Order of two Bloch levels at A in a hexagonal lattice with space group P6̄m2

A particle in the infinite continuum has H = −∇² + V, with

V = −0.1 C₁ + 0.2 C₂ − 0.1 C₃
C₁ = cos x + cos y + cos(x − y)
C₂ = sin x − sin y − sin(x − y)
C₃ = [cos x + cos y + cos(x − y)] cos z

The coordinates are the phases bᵢ·r of the cell's reciprocal basis, so ∇² = ∂x² + ∂x∂y + ∂y² + 0.5∂z², with energies in units of ħ²b₁²/2m. Reciprocal vectors G = (h, j, l) have integer entries, and |G|² = h² + hj + j² + 0.5l².

At Bloch vector k = (0, 0, 1/2), sector A is even under (x, y, z) → (x, x − y, z) and (−y, x − y, −z). Sector B is even under (−y, −x, z), and odd under (−x + y, −x, −z). Bound their lowest levels, E_A and E_B, and Δ = E_B − E_A.

Bounds are rounded outwards (lower ones down, upper ones up). Percentages, and bounds on Δ for this V, come from the printed numbers.

Term by term V ≥ −(0.1×3 + 0.2×3 + 0.1×3) = −1.2, and subdividing the cell proves V ≥ v = −0.601.

Sector A has symmetrized waves of kinetic energy 0.125, 1.125, 1.125, …, of which nine are needed.

function | kinetic energy t | mean square
f₁ = cos(z/2) | 0.125 | 1/2
f₂ = [cos x + cos y + cos(x − y)] cos(z/2) | 1.125 | 3/4
f₃ = [sin x − sin y − sin(x − y)] cos(z/2) | 1.125 | 3/4
f₄ = [cos x + cos y + cos(x − y)] cos(3z/2) | 2.125 | 3/4
f₅ = [sin x − sin y − sin(x − y)] cos(3z/2) | 2.125 | 3/4
f₆ = [cos(2x − y) + cos(x − 2y) + cos(x + y)] cos(z/2) | 3.125 | 3/4
f₇ = [cos 2x + cos 2y + cos(2x − 2y)] cos(z/2) | 4.125 | 3/4
f₈ = [sin 2x − sin 2y − sin(2x − 2y)] cos(z/2) | 4.125 | 3/4
f₉ = [sin 2x − sin 2y − sin(2x − 2y)] cos(3z/2) | 5.125 | 3/4

C₁f₁ = f₂
C₂f₁ = f₃
C₃f₁ = (1/2) f₂ + (1/2) f₄
Vf₁ = −0.15 f₂ + 0.2 f₃ − 0.05 f₄
C₁f₃ = −f₃ + (1/2) f₈
C₂f₃ = (3/2) f₁ − f₂ + f₆ − (1/2) f₇
C₃f₃ = −(1/2) f₃ − (1/2) f₅ + (1/4) f₈ + (1/4) f₉
Vf₃ = 0.3 f₁ − 0.2 f₂ + 0.15 f₃ + 0.05 f₅ + 0.2 f₆ − 0.1 f₇ − 0.075 f₈ − 0.025 f₉

So f₁ has energy θ = 0.125, and squared couplings (after normalization) w₂ = 0.15²×(3/2) = 0.03375, w₃ = 0.2²×(3/2) = 0.06 and w₄ = 0.05²×(3/2) = 0.00375. Orthogonal to f₁ and f₃, H ≥ t + v ≥ 1.125 − 0.601 = 0.524. So E = 0.028 is a lower bound if the Schur complement of H − E on f₁ and f₃ is nonnegative. Each other function lowers that by at most the product of its couplings over t + v − E, which leaves 1/2 × [[a, b], [b, c]], with
a = 0.097 − 0.03375/0.496 − 0.00375/1.496 ≥ 0.0264
c = 1.8705 − 0.06/0.496 − 0.00375/1.496 − 0.06/2.496 − 0.0234375/3.496 − 0.0009375/4.496 ≥ 1.716
|b| = |0.3 − 0.045/0.496| ≤ 0.2093
As a > 0 and ac ≥ b², E_A ≥ 0.028. From above, f₁ + u f₃ has energy (0.125 + 0.6 u + 1.9125 u²)/(1 + 1.5 u²), and u = −0.17 gives E_A ≤ 0.076.

Sector B starts at t = 0.125, 1.125, 1.125, …, of which nine are needed.

function | t | mean square
g₁ = sin(z/2) | 0.125 | 1/2
g₂ = [sin x − sin y − sin(x − y)] sin(z/2) | 1.125 | 3/4
g₃ = [cos x + cos y + cos(x − y)] sin(z/2) | 1.125 | 3/4
g₄ = [sin x − sin y − sin(x − y)] sin(3z/2) | 2.125 | 3/4
g₅ = [cos x + cos y + cos(x − y)] sin(3z/2) | 2.125 | 3/4
g₆ = [cos(2x − y) + cos(x − 2y) + cos(x + y)] sin(z/2) | 3.125 | 3/4
g₇ = [sin 2x − sin 2y − sin(2x − 2y)] sin(z/2) | 4.125 | 3/4
g₈ = [cos 2x + cos 2y + cos(2x − 2y)] sin(z/2) | 4.125 | 3/4
g₉ = [sin 2x − sin 2y − sin(2x − 2y)] sin(3z/2) | 5.125 | 3/4

C₁g₁ = g₃
C₂g₁ = g₂
C₃g₁ = −(1/2) g₃ + (1/2) g₅
Vg₁ = 0.2 g₂ − 0.05 g₃ − 0.05 g₅
C₁g₂ = −g₂ + (1/2) g₇
C₂g₂ = (3/2) g₁ − g₃ + g₆ − (1/2) g₈
C₃g₂ = (1/2) g₂ − (1/2) g₄ − (1/4) g₇ + (1/4) g₉
Vg₂ = 0.3 g₁ + 0.05 g₂ − 0.2 g₃ + 0.05 g₄ + 0.2 g₆ − 0.025 g₇ − 0.1 g₈ − 0.025 g₉

Here θ = 0.125, and w₂ = 0.2²×(3/2) = 0.06, w₃ = 0.05²×(3/2) = 0.00375 and w₅ = 0.05²×(3/2) = 0.00375. Keeping g₁ and g₂, with E = 0.066 below 1.125 − 0.601:
a = 0.059 − 0.00375/0.458 − 0.00375/1.458 ≥ 0.0482
c = 1.6635 − 0.06/0.458 − 0.00375/1.458 − 0.06/2.458 − 0.0159375/3.458 − 0.0009375/4.458 ≥ 1.5006
|b| = |0.3 − 0.015/0.458| ≤ 0.2673
As a > 0 and ac ≥ b², E_B ≥ 0.066. From above, g₁ + u g₂ has energy (0.125 + 0.6 u + 1.7625 u²)/(1 + 1.5 u²), and u = −0.18 gives E_B ≤ 0.071.

So far −0.01 ≤ Δ ≤ 0.043, which leaves the order open. Now let P project on a sector's n functions of least kinetic energy, listed above or not. Ritz's upper bound ignores the rest. Schur's lower bound keeps the couplings to them, but lowers V to −0.601 among them. Aronszajn's lowers W = V + 0.601 ≥ 0 to WP(PWP)⁻¹PW, and also bounds the second level, which Temple's inequality needs.

sector | n | Ritz (upper) | Schur | Aronszajn | Temple | (upper − best lower)/splitting | time
A | 1 | 0.13 | −0.05 | −0.02 | −0.12 | 799% | 5 ms
A | 4 | 0.0527 | 0.0477 | 0.0479 | 0.0413 | 26% | 5 ms
A | 13 | 0.048814 | 0.048785 | 0.048785 | 0.048644 | 0.15% | 6 ms
A | 35 | 0.04878834 | 0.04878833 | 0.04878833 | 0.04878829 | 5.3×10⁻⁵% | 7 ms
B | 1 | 0.13 | 0.00 | 0.01 | −0.05 | 639% | 5 ms
B | 4 | 0.0704 | 0.0668 | 0.0669 | 0.0627 | 19% | 5 ms
B | 13 | 0.067586 | 0.067565 | 0.067565 | 0.067474 | 0.11% | 5 ms
B | 35 | 0.06756747 | 0.06756745 | 0.06756745 | 0.06756744 | 0.00011% | 8 ms

Hence 0.01877911 ≤ Δ ≤ 0.01877914, and A is lower. Among all the levels at this k (uncertified), E_A is band 1 and E_B is band 2.

First-order perturbation theory gives Δ = 0, missing the splitting. Second order gives 0.125 − 0.09375/1 − 0.00375/2 ≈ 0.02938 for A, which is provably too low, by about 103% of |Δ|. For B it gives 0.125 − 0.06375/1 − 0.00375/2 ≈ 0.05938, which is provably too low, by about 44% of |Δ|.

With λV in place of V, the two unrounded second-order sums predict Δ ≈ 0.03 λ².

λ | predicted | certified Δ
−1 | 0.0300 | [0.0396, 0.0397]
0.25 | 0.00188 | [0.00167, 0.00168]
0.5 | 0.00750 | [0.00596, 0.00597]
1 | 0.0300 | [0.0187, 0.0188]
2 | 0.120 | [0.0483, 0.0484]
4 | 0.480 | [0.110, 0.111]